Completing the square for a quartic potential on the line

(a) A particle on the line has H = −d²/dx² + V with V = x⁴/2 + 4|x|³ − |x|/4 (ħ²/2m = 1). E₀ is its lowest energy. Bound E₀ from below by factorizing H, and from above by a trial state.
(b) As in (a), with V = x⁴/2 + 4|x|³ − 2|x|.
(c) As in (a), with V = x⁴/2 + 4|x|³ − 4|x|.

Bounds are rounded outwards (lower ones down, upper ones up). Gaps, and the percentages by which bounds miss, come from the rounded numbers as printed.

(a) The ground state has no node, so work among even states. By symmetry all formulas are written for x > 0.

For real W(x), integrating ‖ψ′ + Wψ‖² by parts gives H = A†A + U, with A = d/dx + W and U = V + W′ − W² (W(0) = 0 leaves no boundary term). As A†A ≥ 0, E₀ ≥ inf U, and a number lies under U if the difference can be written with no negative term.

With W = ax, U = x⁴/2 + 4x³ − a²x² − x/4 + a, and inf U is largest near a = 1.79. For W = 5x/3,
  W′ = 5/3 and W² = 25x²/9
  U = x⁴/2 + 4x³ − 25x²/9 − x/4 + 5/3
  U − 4/3 = x⁴/2 + 4x³ − 25x²/9 − x/4 + 1/3 = (x − 1/2)²(x²/2 + 13x/3 + 4/3) + x³/6 + 7x²/72 ≥ 0
so E₀ ≥ 4/3 > 1.333.

With W = bx² + ax, U = (1/2 − b²)x⁴ + (4 − 2ab)x³ − a²x² + (2b − 1/4)x + a, and inf U is largest near a = 1.68 and b = 0.619. For W = 2x²/3 + 5x/3,
  W′ = 4x/3 + 5/3 and W² = 4x⁴/9 + 20x³/9 + 25x²/9
  U = x⁴/18 + 16x³/9 − 25x²/9 + 13x/12 + 5/3
  U − 5/3 = x⁴/18 + 16x³/9 − 25x²/9 + 13x/12 = x(x − 2/3)²(x/18 + 23/27) + x(x − 5/6)² + 5x/486 ≥ 0
so E₀ ≥ 5/3 > 1.666.

Upper bound. The mean energy of any trial state is at least E₀. The state ψ = e^(−a²x²/2) has ⟨xⁿ⁺²⟩/⟨xⁿ⟩ = (n + 1)/(2a²) and ⟨x⟩ = 1/(√π·a), and kinetic energy a²/2. So ⟨H⟩ = a²/2 + 3/(8a⁴) + 4/(√π·a³) − 1/(4√π·a), which has a minimum near a = 1.49, and a = 3/2 gives E₀ ≤ 9/8 + 2/27 + 32/(27√π) − 1/(6√π) < 1.774.

So 1.666 ≤ E₀ ≤ 1.774, a gap of 6.1% of the zero-point energy (1.78). Numerically (uncertified) E₀ ≈ 1.7591. On the same scale the lower bounds 1.333 and 1.666 miss it by 24% and 5.2%, and the upper by 0.84%. In the numerical state, and for the last W, ⟨A†A⟩ makes up 1% of E₀ − 5/3 and ⟨U − 5/3⟩ the other 99%.

(b) With W = ax, U = x⁴/2 + 4x³ − a²x² − 2x + a, and inf U is largest near a = 1.46. For W = 3x/2,
  W′ = 3/2 and W² = 9x²/4
  U = x⁴/2 + 4x³ − 9x²/4 − 2x + 3/2
  U − 2/5 = x⁴/2 + 4x³ − 9x²/4 − 2x + 11/10 = (x − 3/5)²(x²/2 + 23x/5 + 55/18) + 31x²/900 + 4x/375 ≥ 0
so E₀ ≥ 2/5 = 0.4.

With W = bx² + ax, U = (1/2 − b²)x⁴ + (4 − 2ab)x³ − a²x² + (2b − 2)x + a, and inf U is largest near a = 1.19 and b = 0.707. For W = 2x²/3 + 7x/6,
  W′ = 4x/3 + 7/6 and W² = 4x⁴/9 + 14x³/9 + 49x²/36
  U = x⁴/18 + 22x³/9 − 49x²/36 − 2x/3 + 7/6
  U − 159/200 = (x − 1/2)²(x²/18 + 5x/2 + 1/8) + (x − 7/12)² + 1/7200 ≥ 0
so E₀ ≥ 159/200 = 0.795.

Upper bound. The state ψ = e^(−a²x²/2) has ⟨xⁿ⁺²⟩/⟨xⁿ⟩ = (n + 1)/(2a²) and ⟨x⟩ = 1/(√π·a), and kinetic energy a²/2. So ⟨H⟩ = a²/2 + 3/(8a⁴) + 4/(√π·a³) − 2/(√π·a), which has a minimum near a = 1.41, and a = 7/5 gives E₀ ≤ 49/50 + 1875/19208 + 500/(343√π) − 10/(7√π) < 1.095.

So 0.795 ≤ E₀ ≤ 1.095, a gap of 19% of the zero-point energy (1.59). Numerically (uncertified) E₀ ≈ 1.0593. On the same scale the lower bounds 0.400 and 0.795 miss it by 41% and 17%, and the upper by 2.2%. In the numerical state, and for the last W, ⟨A†A⟩ makes up 7% of E₀ − 159/200 and ⟨U − 159/200⟩ the other 93%.

(c) With W = ax², U = (1/2 − a²)x⁴ + 4x³ + (2a − 4)x, and inf U is largest near a = 0.707. For W = 2x²/3,
  W′ = 4x/3 and W² = 4x⁴/9
  U = x⁴/18 + 4x³ − 8x/3
  U + 7/8 = x⁴/18 + 4x³ − 8x/3 + 7/8 = (x − 1/2)²(x²/18 + 73x/18 + 239/72) + (13/18)(x − 1/4)² ≥ 0
so E₀ ≥ −7/8 > −0.88.

With W = bx² + ax, U = (1/2 − b²)x⁴ + (4 − 2ab)x³ − a²x² + (2b − 4)x + a, and inf U is largest near a = 0.808 and b = 0.707. For W = 2x²/3 + 2x/3,
  W′ = 4x/3 + 2/3 and W² = 4x⁴/9 + 8x³/9 + 4x²/9
  U = x⁴/18 + 28x³/9 − 4x²/9 − 8x/3 + 2/3
  U + 7/16 = x⁴/18 + 28x³/9 − 4x²/9 − 8x/3 + 53/48 = (x − 1/2)²(x²/18 + 19x/6 + 1/120) + (27/10)(x − 23/36)² ≥ 0
so E₀ ≥ −7/16 > −0.44.

Upper bound. The state ψ = e^(−a²x²/2) has ⟨xⁿ⁺²⟩/⟨xⁿ⟩ = (n + 1)/(2a²) and ⟨x⟩ = 1/(√π·a), and kinetic energy a²/2. So ⟨H⟩ = a²/2 + 3/(8a⁴) + 4/(√π·a³) − 4/(√π·a), which has a minimum near a = 1.32, and a = 4/3 gives E₀ ≤ 8/9 + 243/2048 + 27/(16√π) − 3/√π < 0.27.

So −0.44 ≤ E₀ ≤ 0.27, a gap of 42% of the zero-point energy (1.68). Numerically (uncertified) E₀ ≈ 0.188. On the same scale the lower bounds −0.88 and −0.44 miss it by 64% and 37%, and the upper by 4.9%. In the numerical state, and for the last W, ⟨A†A⟩ makes up 11% of E₀ + 7/16 and ⟨U + 7/16⟩ the other 89%.